The saturation field of the periodic Anderson model on the square lattice

Spin-½ electrons move on an infinite two-dimensional lattice. Each site i also has a second orbital, labelled i′. The bond vectors, in the lattice basis, are (1,0), (0,1). Each site has four bonds.

  H = −Σ_bonds t T_ij + Σ_sites [U₂ d_i′ + ε′ n_i′ − v T_ii′],

with T_ij = Σ_σ (c†_iσ c_jσ + h.c.), n_i = n_i↑ + n_i↓ and d_i = n_i↑ n_i↓. Here t = 1, U₂ = 6, ε′ = −3 and v = 0.75. There are n = 2 electrons per site. A field adds −ω times the total Sᶻ. What is the least ω = ω_c at which the state with all spins up is a ground state?

Bounds are rounded outwards (lower ones down, upper ones up), and Lanczos's values of Δ up. Percentages come from the printed bounds.

A lower bound on ω_c. The polarized state cannot hop, and is an eigenstate of H with energy −3 per site. If one flipped spin changes H by Δ, a dilute gas of them wins for ω < −Δ. Apply S⁻_i, summed over the cells R with phase exp(ik·R) at k = (π, π). Lanczos's recursion from this state has the diagonal elements 0, 27/137, ≈0.25326, ≈0.56861, ≈0.26149 and squared couplings 17.125, ≈21.677, ≈17.769, ≈19.568. Numbers marked ≈ are rounded from exact fractions, which the later steps use. Two vectors give Δ = 27/274 − √(729/75076 + 17.125) ≤ −4.0408, and further ones −6.0612, −6.8716 and −7.3067.
A larger basis has every configuration, up to translation, that H reaches in a few steps from a flip within one site. With 148 of them, the lowest Δ is about −1.260 at k = (0, 0), −2.975 at (0, π/2), −4.048 at (0, π), −3.854 at (π/3, π/3), −6.449 at (2π/3, 2π/3), −6.364 at (π, π/2) and −7.404 at (π, π). At k = (π, π) the proved bounds are:
steps | configurations | ω_c is at least
1 | 16 | 4.2211
2 | 44 | 6.1845
3 | 88 | 7.0014
4 | 148 | 7.4039
6 | 316 | 7.7673
9 | 688 | 7.9653
10 | 844 | 7.9987
The flip can also fall apart. A hole at k = (π, π) changes H by at most −4.0794, and a distant down electron at k = (0, 0) by at most −4.0794, so ω_c ≥ 8.1588, which is better.

An upper bound. Spread the terms of one cell of H − ωSᶻ over equivalent places in a cluster operator h. The whole is then a positive sum of symmetric copies of h, so if all spins up is lowest in each, it is an exact ground state. The table has the least ω for which this was proved, with each type of term's total shared equally and with the shares optimized. Sites are named by position, so 10 is the site at (1,0).
row | sites | bonds | equal weights | optimized | excess over 8.1588 | seconds
(a) | 00 01 | 1 | 8.160 | 8.160 | 0.015% | <0.1
(b) | 00 01 10 | 2 | 8.640 | 8.160 | 0.015% | 0.3
(c) | 00 01 10 11 | 4 | 8.160 | 8.160 | 0.015% | 6
(d) | 00 01 02 11 | 3 | 9.385 | 8.160 | 0.015% | 14

Row (a), with sites numbered from 1 as listed, has bonds 12. At ω = 8.16, take
  h = −0.75(T_11′ + T_22′)/2 − 2 T_12 + 6(d_1′ + d_2′)/2 − 3(n_1′ + n_2′)/2 − 8.16(Sᶻ_1 + Sᶻ_2)/2 − 8.16(Sᶻ_1′ + Sᶻ_2′)/2.
All spins up has −11.16. With Sᶻ lower by ½, 1, 3/2, … the lowest levels exceed that by about 0.0003, 0.0002, 3.28, 4.08, 7.36, 8.16, 12.24, 16.32. So ω_c ≤ 8.16.

Once optimized, all rows tie. Result: 8.1588 ≤ ω_c ≤ 8.16. So no larger complex can lie more than 0.0012 per flip below the best of the trial states. The upper bound comes from row (a), as worked above.